Where Temple's bound loses for ¹A₁, ³A₁ and ³B₂ in LiH₂³⁺ (isosceles triangle with apex angle 120°, R = 2.5 bohr)

Two electrons move in the continuum around fixed nuclei: H(1) and H(2) are each a distance R from Li, at an angle of 120°, where R = 2.5. In atomic units Ĥ = h₁ + h₂ + 1/r₁₂, with h = −∇²/2 − 1/r_H(1) − 3/r_Li − 1/r_H(2). Energies omit the nuclear repulsion, 2·3/2.5 + 1/4.33 ≈ 2.631. The point group is C2v, with H(1) at (0, 2.17, −0.75), Li at (0, 0, 0.50) and H(2) at (0, −2.17, −0.75). In each of the sectors ¹A₁ (totally symmetric), ³A₁ and ³B₂ (transforming like y), the levels are E₀ ≤ E₁ ≤ …, with each multiplet counted once. How is a trial function's residual spread over kinetic energy, and what does weighting it gain?

Bounds are rounded outwards (lower ones and ρ down, upper ones up), and gaps and percentages come from the printed numbers. Gaps, w and w·m are rounded up, and shares of ‖r‖² down.

Certified lower bounds on the levels of h include −5.312 (1a₁), −2.124 (2a₁), −2.104 (1b₂), −1.784 (3a₁), −1.461 (2b₂), −1.426 (4a₁) and −1.093 (3b₂). Their sums bound the levels of Ĥ, as the repulsion is positive. Bazley's projection, 1/r₁₂ ≥ (Q r₁₂ Q)⁻¹ with Q spanned by the pairs of 45 orbitals, restores part of it:

sector | some low configurations without repulsion | Bazley's E₀ ≥ | Bazley's E₁ ≥
¹A₁ | (1a₁)² −10.624, 1a₁ 2a₁ −7.436, 1a₁ 3a₁ −7.096 | −9.016 | −6.863
³A₁ | 1a₁ 2a₁ −7.436, 1a₁ 3a₁ −7.096, 1a₁ 4a₁ −6.738 | −6.911 | −6.489
³B₂ | 1a₁ 1b₂ −7.416, 1a₁ 2b₂ −6.773, 1a₁ 3b₂ −6.405 | −6.874 | −6.267

For a normalized ψ of K symmetrized correlated Gaussians, λ = ⟨Ĥ⟩ is an upper bound and r = (Ĥ − λ)ψ is the residual. If λ < ρ ≤ E₁, then (Ĥ − E₀)(Ĥ − ρ) ≥ 0, which gives Temple's E₀ ≥ λ − ‖r‖²/(ρ − λ). Even with half its kinetic energy, h is certified to stay above −10.9. So with T the electrons' kinetic energy and any s > 0, Ĥ + c ≥ (T + s)/2 for c = 21.8 + s/2. Dividing the product by Ĥ + c discounts the residual's short wavelengths, and gives the weighted bound E₀ ≥ λ − μ(ρ + c)/(ρ − λ) for a certified μ ≥ 2⟨r|(T + s)⁻¹|r⟩. Both norms are rounded up far enough to cover the rounding of λ.

Both norms come from m(t) = ⟨r|exp(−tT)|r⟩, in which kinetic energies above about 1/t are damped: ‖r‖² = m(0), and μ must be at least 2∫exp(−st)m(t)dt over t > 0. That integrand is convex, so trapezoids overestimate it, and any μ ≥ Σ w·m will do. The weight w is exp(−st) times the lengths of the intervals beside t, with 2/s for the unbounded one. Each sector's first table has m for several bases, and that sum for the largest, all rounded up. Its second compares some smaller bases' gaps with their error, estimated by the height δ of their λ above the best one.

¹A₁ has ρ = −6.863, s = 5 and c = 24.3:

t | m, K = 8 | m, K = 32 | m, K = 128 | w | w·m
0 | 12.2 | 1.82 | 0.360 | 2.00×10⁻⁷ | 7.20×10⁻⁸
2×10⁻⁷ | not computed | not computed | 0.0588 | 1.00×10⁻⁶ | 5.88×10⁻⁸
1×10⁻⁶ | not computed | not computed | 0.00882 | 4.80×10⁻⁶ | 4.24×10⁻⁸
5×10⁻⁶ | not computed | 0.347 | 0.00128 | 1.90×10⁻⁵ | 2.44×10⁻⁸
2×10⁻⁵ | not computed | 0.118 | 0.000413 | 9.50×10⁻⁵ | 3.93×10⁻⁸
0.0001 | 4.40 | 0.0400 | 0.000132 | 0.000480 | 6.34×10⁻⁸
0.0005 | 1.26 | 0.0110 | 4.38×10⁻⁵ | 0.00190 | 8.33×10⁻⁸
0.002 | 0.384 | 0.00274 | 1.49×10⁻⁵ | 0.00941 | 1.41×10⁻⁷
0.01 | 0.0807 | 0.000611 | 3.22×10⁻⁶ | 0.0457 | 1.48×10⁻⁷
0.05 | 0.0117 | 0.000114 | 4.87×10⁻⁷ | 0.148 | 7.21×10⁻⁸
0.2 | 0.00217 | 1.95×10⁻⁵ | 7.30×10⁻⁸ | 0.203 | 1.49×10⁻⁸

The sum is at most 7.60×10⁻⁷. With μ = 7.60×10⁻⁷ and λ = −8.88303361 the gap is 7.60×10⁻⁷·17.437/2.02003361 ≤ 0.00000657, against Temple's 0.360/2.02003361 ≤ 0.179. So E₀ ∈ [−8.88304018, −8.88303361].

K | λ | δ | ‖r‖² | μ | Temple gap/δ | weighted gap/δ
1 | −8.109 | 0.774 | 40.4 | 1.35 | 42 | 24
2 | −8.691 | 0.192 | 35.9 | 0.395 | 102 | 20
4 | −8.837 | 0.0460 | 23.0 | 0.106 | 253 | 20

³A₁ has ρ = −6.489, s = 5 and c = 24.3:

t | m, K = 16 | m, K = 64 | m, K = 256 | w | w·m
0 | 5.21 | 0.962 | 0.329 | 1.00×10⁻⁶ | 3.29×10⁻⁷
1×10⁻⁶ | not computed | not computed | 0.0163 | 5.00×10⁻⁶ | 8.15×10⁻⁸
5×10⁻⁶ | not computed | 0.148 | 0.00291 | 1.90×10⁻⁵ | 5.53×10⁻⁸
2×10⁻⁵ | not computed | 0.0658 | 0.000872 | 9.50×10⁻⁵ | 8.29×10⁻⁸
0.0001 | 1.05 | 0.0233 | 0.000273 | 0.000480 | 1.32×10⁻⁷
0.0005 | 0.320 | 0.00663 | 9.96×10⁻⁵ | 0.00190 | 1.90×10⁻⁷
0.002 | 0.135 | 0.00212 | 4.14×10⁻⁵ | 0.00941 | 3.90×10⁻⁷
0.01 | 0.0447 | 0.000483 | 1.34×10⁻⁵ | 0.0457 | 6.13×10⁻⁷
0.05 | 0.0116 | 0.000105 | 3.09×10⁻⁶ | 0.148 | 4.58×10⁻⁷
0.2 | 0.00198 | 2.14×10⁻⁵ | 5.35×10⁻⁷ | 0.203 | 1.09×10⁻⁷

The sum is at most 2.45×10⁻⁶. With μ = 2.45×10⁻⁶ and λ = −6.894195 the gap is 2.45×10⁻⁶·17.811/0.405195 ≤ 0.000108, against Temple's 0.329/0.405195 ≤ 0.812. So E₀ ∈ [−6.894303, −6.894195].

K | λ | δ | ‖r‖² | μ | Temple gap/δ | weighted gap/δ
2 | −6.706 | 0.188 | 24.3 | 0.313 | 596 | 137
4 | −6.835 | 0.0592 | 17.2 | 0.0910 | 840 | 79
8 | −6.871 | 0.0232 | 7.74 | 0.0292 | 873 | 59

³B₂ has ρ = −6.267, s = 5 and c = 24.3:

t | m, K = 16 | m, K = 64 | m, K = 256 | w | w·m
0 | 5.07 | 0.818 | 0.322 | 1.00×10⁻⁶ | 3.22×10⁻⁷
1×10⁻⁶ | not computed | not computed | 0.0156 | 5.00×10⁻⁶ | 7.80×10⁻⁸
5×10⁻⁶ | not computed | 0.0942 | 0.00232 | 1.90×10⁻⁵ | 4.41×10⁻⁸
2×10⁻⁵ | not computed | 0.0384 | 0.000809 | 9.50×10⁻⁵ | 7.69×10⁻⁸
0.0001 | 1.08 | 0.0136 | 0.000275 | 0.000480 | 1.32×10⁻⁷
0.0005 | 0.353 | 0.00389 | 0.000119 | 0.00190 | 2.27×10⁻⁷
0.002 | 0.146 | 0.00129 | 5.44×10⁻⁵ | 0.00941 | 5.12×10⁻⁷
0.01 | 0.0342 | 0.000320 | 1.71×10⁻⁵ | 0.0457 | 7.82×10⁻⁷
0.05 | 0.00835 | 6.75×10⁻⁵ | 3.46×10⁻⁶ | 0.148 | 5.13×10⁻⁷
0.2 | 0.00140 | 1.21×10⁻⁵ | 5.85×10⁻⁷ | 0.203 | 1.19×10⁻⁷

The sum is at most 2.81×10⁻⁶. With μ = 2.81×10⁻⁶ and λ = −6.8584672 the gap is 2.81×10⁻⁶·18.033/0.5914672 ≤ 0.0000857, against Temple's 0.322/0.5914672 ≤ 0.545. So E₀ ∈ [−6.8585529, −6.8584672].

K | λ | δ | ‖r‖² | μ | Temple gap/δ | weighted gap/δ
2 | −6.651 | 0.207 | 23.4 | 0.336 | 294 | 76
4 | −6.789 | 0.0695 | 16.7 | 0.0984 | 460 | 49
8 | −6.839 | 0.0195 | 11.1 | 0.0332 | 995 | 54

At most 2.72 m(t) of ‖r‖² can lie at kinetic energies T < 1/t, so the rest lies higher. That share is shown for the largest basis, using a lower bound on its ‖r‖². The table also gives the factors by which the error and the two norms fall as K grows, and the enclosure's width relative to the ionization energy (the ion's ground energy, from a separate trial function, less this level's upper bound: −5.301 + 8.883 = 3.582 for ¹A₁, −5.301 + 6.894 = 1.593 for ³A₁, −5.301 + 6.858 = 1.557 for ³B₂).

sector | share of ‖r‖² | K | δ falls by | μ by | ‖r‖² by | width | seconds for the largest basis
¹A₁ | 1 − 2.72·0.00882/0.359 ≥ 93% at T > 1000000 | 1 → 4 | 17 | 13 | 1.8 | 0.00018% | 19
³A₁ | 1 − 2.72·0.0163/0.328 ≥ 86% at T > 1000000 | 2 → 8 | 8.1 | 11 | 3.1 | 0.0068% | 61
³B₂ | 1 − 2.72·0.0156/0.321 ≥ 86% at T > 1000000 | 2 → 8 | 11 | 10 | 2.1 | 0.0055% | 61